(s + p)⊗t₁ᵤ pseudo-Jahn–Teller model with a state-dependent frequency and anharmonicity: lowest level of a sector

A level |s⟩ (σz = −1) and three degenerate levels |i⟩ (σz = +1) are mixed by three degenerate vibrations aᵢ. Their number of quanta, N = Σaᵢ†aᵢ, has no cut-off, and in units of one quantum
H = N + σz + 0.25σzN + 0.02N(N − 1) + 0.4Σᵢ(|s⟩⟨i| + |i⟩⟨s|)(aᵢ + aᵢ†).
Enclose the lowest energy E among the states that H connects to |s⟩ with no quanta.

Bounds are rounded outwards (lower ones down, upper ones up). Gaps, misses and percentage errors come from the printed numbers.

Rotations and reflections leave one state for each N: (Σaᵢ†²)ʲ on the starting state for N = 2j, and Σaᵢ†|i⟩⟨s| on that for N = 2j+1. Raising an |s⟩ state gives Σaᵢaᵢ† = N + 3 as the squared norm, and lowering it gives N. In this chain d(n) = ⟨n|H|n⟩ and β(n) = ⟨n−1|H|n⟩², counting sites from 0.
d(2j) = 2j − 1 − 0.25(2j) + 0.02(2j)(2j−1) = 0.08j² + 1.46j − 1, β(2j) = 0.16(2j).
d(2j+1) = (2j+1) + 1 + 0.25(2j+1) + 0.02(2j+1)(2j) = 0.08j² + 2.54j + 2.25, β(2j+1) = 0.16(2j+3).
Thus d = −1, 2.25, 0.54, 4.87, 2.24, 7.65, 4.1, 10.59, … and β = 0, 0.48, 0.32, 0.8, 0.64, 1.12, 0.96, 1.44, ….

For any weight q > 0, a link can lower the energy by at most qψ(n)² + (β/q)ψ(n−1)², by a completed square. So H ≥ diag R, with R(n) = d(n) − q(n) − β(n+1)/q(n+1) and q(0) = 0. The weights q(2j) = 0.4(2j) and q(2j+1) = 2j+3 give
R(2j) = 0.08j² + 1.46j − 1 − 0.4(2j) − 0.16 = 0.08j² + 0.66j − 1.16,
R(2j+1) = 0.08j² + 2.54j + 2.25 − (2j+3) − 0.4 = 0.08j² + 0.54j − 1.15.
So R = −1.16, −1.15, −0.42, −0.53, 0.48, … and E ≥ R(0) = −1.16.

Now keep sites 0 to 3 exact. For the tail, q(2j) = 0.64(2j) and q(2j+1) = 0.64(2j+3) give
R(2j) = 0.08j² + 1.46j − 1 − 0.64(2j) − 0.25 = 0.08j² + 0.18j − 1.25,
R(2j+1) = 0.08j² + 2.54j + 2.25 − 0.64(2j+3) − 0.25 = 0.08j² + 1.26j + 0.08.
Beyond site 3, R(n) ≥ R(4) = −0.57 ≥ x = −1.1504, so there the pivots of H − x, eliminated inwards by p(n) = d(n) − x − β(n+1)/p(n+1), are at least q(n). From q(4) = 2.56, rounding down:
p(3): 6.0204 − 0.64/2.56 → 5.7704
p(2): 1.6904 − 0.8/5.7704 → 1.5517
p(1): 3.4004 − 0.32/1.5517 → 3.1941
p(0): 0.1504 − 0.48/3.1941 → 0.0001
All are positive, so E ≥ −1.1504. The state ψ = (100, −22, 8, −1) has Σψ² = 10549 and Σdψ² = −10000 + 1089 + 34.56 + 4.87 = −8871.57, and the links subtract 2(2200√0.48 + 176√0.32 + 8√0.8) ≥ 3261.8, so ⟨H⟩ ≤ (−8871.57 − 3261.8)/10549 ≤ −1.1501.

The coupling lowers the level by S = d(0) − E ≈ 0.150. Each row is a separate certificate, whose pivots keep more digits than the worked ones.
last site kept | lower (pivots) | upper (chain cut there) | gap/S | time
1 | −1.153 | −1.141 | 0.080 | 3 ms
2 | −1.1510 | −1.1495 | 0.010 | 3 ms
3 | −1.150280 | −1.150245 | 2.3e-4 | 3 ms
4 | −1.1502731 | −1.1502709 | 1.5e-5 | 4 ms
5 | −1.150272043 | −1.150272010 | 2.2e-7 | 4 ms

The bound −1.16 misses by 6.5% of S, of which 51% is ⟨R⟩ − R(0) and 49% the dropped squares. Uncertified, ⟨N⟩ ≈ 0.0570 and ⟨σz⟩ ≈ −0.910.

Second-order perturbation theory about site 0 gives −1 − 0.48/3.25 ≈ −1.147692, which is too high by 1.7% of S. Fourth order adds (0.48/3.25²)(0.48/3.25 − 0.32/1.54) ≈ −0.002731, and the sum, −1.150423, is too low by 0.10% of S.

With the couplings scaled by λ, new round weights, and the miss and S taken from each row's upper bound:
λ | bound from the least R | E | its miss/S
0.25 | −1.010000 | [−1.009242, −1.009241] | 8.2%
0.5 | −1.04000 | [−1.03710, −1.03709] | 7.8%
1.5 | −1.3600 | [−1.3444, −1.3443] | 4.6%
2 | −1.7000 | [−1.6241, −1.6240] | 12%
3 | −2.550 | [−2.440, −2.439] | 7.7%